H₂⁺ at a bond length of 4 in a trap, lowest πu state: finding a lower bound with a short, complete proof

An electron moves around two fixed nuclei on the z axis: A, of charge 1, at z = −2, and B, of charge 1, at z = 2. Its distances are a from A, b from B and r from the origin. A harmonic trap of frequency 0.4 is centred on the origin. E is the lowest level with angular momentum 1 about the z axis. In atomic units, without the constant Coulomb energy between A and B,
  H = −∇²/2 + V, with V = −1/a − 1/b + 2r²/25.
A large variational calculation gives a computed E, which guides the searches but is not used in the proofs. The task is to prove a lower bound without a basis set, and to find an upper bound.

Use the prolate spheroidal coordinates λ = (a + b)/4 and μ = (a − b)/4, and let p = λ² − μ², so that λ ≥ 1, −1 ≤ μ ≤ 1 and V = 8(−1 + λ² + μ²)/25 − λ/p. The lowest state is unique and has no nodes beyond those that its symmetry forces, so it is χ times a function of λ and μ that is even in μ, where χ = x + iy. As ∇²χ = 0, ∇²(χf) = χΔf, where Δf = ∇²f + 2∇χ·∇f/χ. Then
  |∇λ|² = (λ² − 1)/(4p), |∇μ|² = (1 − μ²)/(4p), ∇λ·∇μ = 0, Δλ = λ/p, Δμ = −μ/p.

The local energy of φ = χ exp(−S) is
  W = Hφ/φ = V + ΔS/2 − |∇S|²/2.
For any state ψ of this form, integration by parts gives ⟨ψ|H − W|ψ⟩ = ∫|∇ψ − ψ∇φ/φ|²/2 ≥ 0, so E ≥ inf W (Barta's inequality). Here S must be finite inside the region. It may have cusps, but no kink across a surface, which would add a delta function to W. To be checked by hand, the proof must be short, so allow at most 25 terms in the numerator of W minus a constant, as one fraction in λ and μ. Limits are for ε → 0⁺. Proved bounds are rounded outwards.

A beam search adds simple terms to S one at a time, within that limit, with constants sized from the variational calculation. At each step it keeps up to three forms of S, judged by their gap to the computed E and the length of the numerator, and in all it tries about 120. The steps below retrace the winning form, and show in hindsight that all but the last fall short of the final bound. Each new term is compared with others that are picked afterwards, from those that do clearly worse, or from the best few of those that are too long for the search.

Start with S = αλ, for which
  W = −α²(λ² − 1)/(8p) + 8(−1 + λ² + μ²)/25 + (α − 2)λ/(2p).
A search over simple configurations finds one that bounds inf W from above.
  At λ = 1.5, μ = 0 (in the midplane), W is W₁ = −5α²/72 + α/3 − 4/15.
So inf W ≤ W₁ = 2/15 − (5α − 12)²/360. Whatever the coefficients, that is at most 0.14.

Some candidates for a term βf, with all the coefficients optimized (computed):
  f | terms in the numerator | best β | inf W
  λ² | 7 | 0.68 | 0.196
  1/(3 + λ + μ) + 1/(3 + λ − μ) | 48 | 4.6 | 0.139
  μ⁴/λ² | 14 | no gain (meaning under about 1% of what is left to gain)
  μ⁴/λ | 13 | no gain
  1/λ² | 11 | 0.45 | 0.151
  ln(λ) | 8 | −2.0 | 0.169
  ln(0.3 + μ²) | 14 | 0.074 | 0.134
The winning form has f = λ², for which Δf = (5λ² − 1)/(2p), so that S = αλ + βλ² and
  W = β(λ² − 1)/(4p) + 8(−1 + λ² + μ²)/25 + (α − 2)λ/(2p) + βλ²/p − (α + 2βλ)²(λ² − 1)/(8p).
A search over simple configurations finds a few that bound inf W from above.
  At λ = 1.5, μ = 0 (in the midplane), W is W₁ = −5α²/72 − 5αβ/12 − 5β²/8 + α/3 + 41β/36 − 4/15.
  At λ = 1, μ = 0 (between A and B, in the midplane), W is W₂ = α/2 + β − 1.
So inf W ≤ 18W₁/23 + 5W₂/23 = −5α²/92 − 15αβ/46 − 45β²/92 + 17α/46 + 51β/46 − 49/115 = 93/460 − (5α + 15β − 17)²/460. Whatever the coefficients, that is at most 0.203.

Some candidates for a term γf, with all the coefficients optimized (computed):
  f | terms in the numerator | best γ | inf W
  ln(λ² + μ²) | 22 | 0.20 | 0.210
  μ⁶ | 10 | no gain
  μ⁴ | 9 | no gain
  μ² | 7 | 0.18 | 0.220
  μ²/(0.3 + μ²) | 27 | 0.066 | 0.214
  ln(3 − μ²) | 17 | −0.36 | 0.213
  ln(3 + μ) + ln(3 − μ) | 17 | −1.4 | 0.218
Another candidate within the limit, ln(0.3 + μ²), does better at this step. But the winning form has f = μ², for which Δf = (1 − 5μ²)/(2p), so that S = αλ + βλ² + γμ² and
  W = β(λ² − 1)/(4p) + γ(1 − μ²)/(4p) + 8(−1 + λ² + μ²)/25 + (α − 2)λ/(2p) + βλ²/p − γμ²/p − γ²μ²(1 − μ²)/(2p) − (α + 2βλ)²(λ² − 1)/(8p).
A search over simple configurations finds a few that bound inf W from above.
  At λ = 1/ε + 1, μ = 0 (far away, in the midplane), ε²W tends to C₁ = 8/25 − β²/2, which must not be negative.
  At λ = 1 + ε, μ = 1 (at B), εW tends to C₂ = α/4 + β/2 − γ/2 − 1/2, which must not be negative.
  At λ = 1.5, μ = 0 (in the midplane), W is W₁ = −5α²/72 − 5αβ/12 − 5β²/8 + α/3 + 41β/36 + γ/9 − 4/15.
  At λ = 1, μ = 0 (between A and B, in the midplane), W is W₂ = α/2 + β + γ/4 − 1.
So inf W ≤ 11W₁/12 + W₂/12 + C₁/25 + 53C₂/216 = −55α²/864 − 55αβ/144 − 1423β²/2400 + 353α/864 + 5β/4 − 118169/270000, which is concave. Whatever the coefficients, that is at most 0.226.

Some candidates for a term δf, with all the coefficients optimized (computed):
  f | terms in the numerator | best δ | inf W
  μ⁴/λ² | 16 | −0.25 | 0.2248
  1/λ² | 12 | −0.023 | 0.2215
  μ²/λ | 15 | no gain
  μ⁴ | 9 | −0.080 | 0.2389
  ln(5 + λ² − μ²) | 24 | no gain
  ln(0.3 + λ²μ²) | 23 | 0.020 | 0.2253
  1/(2 + λ + μ) + 1/(2 + λ − μ) | 49 | no gain
Another candidate within the limit, ln(2 + μ) + ln(2 − μ), does better at this step. But the winning form has f = μ⁴, for which Δf = (3μ² − 7μ⁴)/p, so that S = αλ + βλ² + γμ² + δμ⁴.
The optimum has α ≈ 0.925, β ≈ 0.697, γ ≈ 0.320 and δ ≈ −0.0803. To leave room to round the coefficients, aim for E ≥ 0.2387.

Round the coefficients to fractions one at a time, optimizing the rest again. Repeat with larger denominators, and keep the shortest proof found. With S = 0.928λ + 0.696λ² + 0.319μ² − 0.08μ⁴,
  p(V − 0.2387) = −λ − 0.5587λ² + 0.32λ⁴ + 0.5587μ² − 0.32μ⁴
  pΔS/2 = −0.174 + 0.464λ + 0.87λ² + 0.07975 − 0.51875μ² + 0.28μ⁴
  p|∇S|²/2 = 0.125(0.928 + 1.392λ)²(λ² − 1) + 0.125(1 − μ²)(0.638μ − 0.32μ³)²
The variables separate, as p(W − 0.2387) = F + G with
  F = −0.066352 − 0.213056λ + 0.44586λ² − 0.322944λ³ + 0.077792λ⁴
  G = 0.07975 − 0.0109305μ² + 0.0619205μ⁴ − 0.06384μ⁶ + 0.0128μ⁸
Numerically, F is lowest near λ = 1.55, at −0.07900, and G near μ = 0.32, at 0.07921. As p > 0, it is enough to prove F ≥ −0.0791 and G ≥ 0.0791.
Clearing the denominators of F,
  N = 250000(0.0791 + F) = 3187 − 53264λ + 111465λ² − 80736λ³ + 19448λ⁴
Put λ = 1 + v, with v ≥ 0. Then
  N = 100 + 5250v − 14055v² − 2944v³ + 19448v⁴
    Its terms come closest to cancelling near v = 0.55, so try simple squares, including some that are small there, and choose among them by linear programming:
    = (25 + 1400v + 408v²)(4 − 7v)²/4 + 3600v²(1 − 2v)² + 27v²/4 + 18v³ + 50v⁴
Clearing the denominators of G,
  M = 2000000(G − 0.0791) = 1300 − 21861μ² + 123841μ⁴ − 127680μ⁶ + 25600μ⁸
Using the symmetry, take 0 ≤ μ ≤ 1. Then
  M = 1250(1 − 9μ² + 8μ⁴)² + 160μ⁴(1 − μ²)(13 + 340μ²) + 50 + 639μ² + 511μ⁴
In the final forms, every term is a product of squares and of factors that are nonnegative in the allowed ranges, so W ≥ 0.2387 everywhere, and E ≥ 0.2387.

For an upper bound, try ψ = χP exp(−S), with S = αλ and P a polynomial. With the parameters optimized (computed), a constant polynomial gives 0.25647. Add up to three more terms, one at a time, for as long as each closes at least 5% of the gap to the computed E and leaves the working short.
For the first of them, eight candidates are tried. The best, and a few of those that do clearly worse, would give:
  λ³: 0.24423
  λμ²: 0.25399
  μ²: 0.25377
Keep λ³.
The other seven are tried for the next term, and are listed in the same way:
  λμ²: 0.24218
  λ²: 0.24376
  λ²μ²: 0.24188
  μ²: 0.24254
  λ: 0.24378
Keep λ²μ².
The other six are tried for the next term, and are listed in the same way:
  (1 − μ²)(λ² − 1): 0.24181
  λμ²: 0.24174
  μ⁴: 0.24172
  λ²: 0.24143
  μ²: 0.24173
Keep λ².

Take S = 35λ/9 and P = 3 + 11λ³ + 5λ²μ² − 37λ². By the variational principle E ≤ ⟨WP² + |∇P|²/2⟩/⟨P²⟩, where ⟨X⟩ is the mean of X with weight |χ|² exp(−2S). Here
  W = V + ΔS/2 − |∇S|²/2 = 1225/(648p) − 8/25 + 17λ/(18p) − 1225λ²/(648p) + 8λ²/25 + 8μ²/25
  P² = 9 − 222λ² + 66λ³ + 1369λ⁴ + 30λ²μ² − 814λ⁵ + 121λ⁶ − 370λ⁴μ² + 110λ⁵μ² + 25λ⁴μ⁴
  |∇P|²/2 = (−2λ²(1369 − 370μ² + 25μ⁴) + 66λ³(37 − 5μ²) + 0.5λ⁴(4387 − 1380μ²) + 66λ⁵(5μ² − 37) + 544.5λ⁶)/(4p)
The volume element times |χ|² is proportional to (1 − μ²)(λ² − 1)(λ² − μ²), with μ from 0 to 1 and λ from 1 to ∞. Every integrand is then a polynomial times exp(−kλ), and the integrals Aₙ of λⁿ exp(−kλ) obey Aₙ = A₀ + nAₙ₋₁/k.
With the exact means, ⟨P²⟩ ≈ 1278.71 and ⟨WP² + |∇P|²/2⟩ ≈ 308.751, which proves E ≤ 0.24146.

Together, 0.2387 ≤ E ≤ 0.24146, a window of 0.00276.